Ground-state phase diagram of the Ising model on the checkerboard lattice

The infinite checkerboard lattice consists of the integer points (x, y) with x + y odd, with metric R² = x² + y². Only symmetries that also keep the grid of points with x and y both even count. Each site has a spin σ = ±1, and H = Σ J σᵢσⱼ, counting each pair once, with couplings labelled by symmetry class.

class | R² | example | pairs per site
1 | 2 | (1,0) to (0,1) | 2
2 | 4 | (−1,0) to (1,0) | 1
3 | 8 | (−1,0) to (1,2) | 2
5 | 16 | (−3,0) to (1,0) | 1

Bound the ground-state energy per site, E₀, for all real J₁, J₂, J₃ and J₅.

With spatial averages C = ⟨σᵢσⱼ⟩, the energy per site is E = 2J₁C₁ + J₂C₂ + 2J₃C₃ + J₅C₅. An inequality that holds in every state of a small cluster can be averaged over all the cluster's symmetry images. That makes it a linear constraint on these moments in any configuration, periodic or not. Below, a, b, c, … are the values on a cluster's sites, in order, and brackets give the classes of their pairs.

On the straight row a (0,−1), b (1,0), c (2,1) [ab, bc in class 1; ac in 3], ⟨(a−b+c)²⟩ = 3 − 4C₁ + 2C₃ ≥ 1, as the sum is odd, so L₁ = 1 − 2C₁ + C₃ ≥ 0.
On the right triangle a (−1,0), b (1,0), c (0,1) [ac, bc in 1; ab in 2], (a+b−c)² ≥ 1 gives L₂ = 1 − 2C₁ + C₂ ≥ 0.
On (−1,0), (1,0), (3,0) [ab, bc in 2; ac in 5], (a−b+c)² ≥ 1 gives L₃ = 1 − 2C₂ + C₅ ≥ 0.
On (−1,0), (3,0), (1,2) [ac, bc in 3; ab in 5], (a+b−c)² ≥ 1 gives L₄ = 1 − 2C₃ + C₅ ≥ 0.
On the sites of L₄, (a+b+c)² ≥ 1 gives L₅ = 1 + 2C₃ + C₅ ≥ 0.
On the sites of L₃, (a+b+c)² ≥ 1 gives L₆ = 1 + 2C₂ + C₅ ≥ 0.
On the sites of L₁, (a+b+c)² ≥ 1 gives L₇ = 1 + 2C₁ + C₃ ≥ 0.
On the sites of L₂, (a+b+c)² ≥ 1 gives L₈ = 1 + 2C₁ + C₂ ≥ 0.

These, with the obvious 1 − C₅ ≥ 0, enclose a polytope with 7 vertices. As E is linear, its least value at a vertex bounds E₀ from below.

vertex | k with Lₖ = 0 | C₁ | C₂ | C₃ | C₅ | E
I | 1, 2, 3, 4 | 1 | 1 | 1 | 1 | 2J₁ + J₂ + 2J₃ + J₅
II | 3, 4, 7, 8 | −1 | 1 | 1 | 1 | J₂ + 2J₃ + J₅ − 2J₁
III | 2, 4, 6, 8 | 0 | −1 | 1 | 1 | 2J₃ + J₅ − J₂
IV | 1, 2, 3, 4, 5, 6 | 1/2 | 0 | 0 | −1 | J₁ − J₅
V | 1, 3, 5, 7 | 0 | 1 | −1 | 1 | J₂ − 2J₃ + J₅
VI | 1, 2, 5, 6, 7, 8 | 0 | −1 | −1 | 1 | J₅ − J₂ − 2J₃
VII | 3, 4, 5, 6, 7, 8 | −1/2 | 0 | 0 | −1 | −J₁ − J₅

Periodic structures realize these:
I: σ = +1 everywhere.
II: σ = −1 only where x ≡ 0 mod 2 (2-site cell).
III: σ = −1 only where x − y ≡ 1 mod 4 (4-site √2×√2 cell).
IV: σ = −1 only where x − y ≡ 1, 3 mod 8 (8-site cell).
V: σ = −1 only at (1,0), (3,0), (0,1), (0,3), with periods (4,0), (0,4) (8-site 2×2 cell).
VI: σ = −1 only at (1,0), (0,1), (2,1), (1,2), with periods (4,0), (0,4) (8-site 2×2 cell).
VII: σ = −1 only where 3x + y ≡ 1, 3 mod 8 (8-site cell).

As all 7 are realized, the bound is always exact. A realized vertex is a ground state wherever no adjacent vertex (in brackets) is lower, for example:
V: J₁ + 2J₃ ≥ 0 (I), 2J₃ ≥ J₁ (II), J₁ + 2J₃ ≥ J₂ + 2J₅ (IV), J₂ ≤ 0 (VI), 2J₃ ≥ J₁ + J₂ + 2J₅ (VII).
VI: J₁ + J₂ + 2J₃ ≥ 0 (I), J₂ + 2J₃ ≥ J₁ (II), J₃ ≥ 0 (III), J₁ + J₂ + 2J₃ ≥ 2J₅ (IV), J₂ ≥ 0 (V), J₂ + 2J₃ ≥ J₁ + 2J₅ (VII).
VII: J₂ + 2J₃ + 2J₅ ≥ J₁ (II), J₁ + 2J₃ + 2J₅ ≥ J₂ (III), J₁ ≥ 0 (IV), J₁ + J₂ + 2J₅ ≥ 2J₃ (V), J₁ + 2J₅ ≥ J₂ + 2J₃ (VI).

The last table starts from the box in which each moment has its own range, and admits the Lₖ by cluster size. It counts the region's vertices and those that a structure realizes. The searches whose results were kept took 0.3 s.

inequalities | vertices | realized | relative volume
none | 16 | 2 | 8.00
up to 3 sites | 7 | 7 | 1.00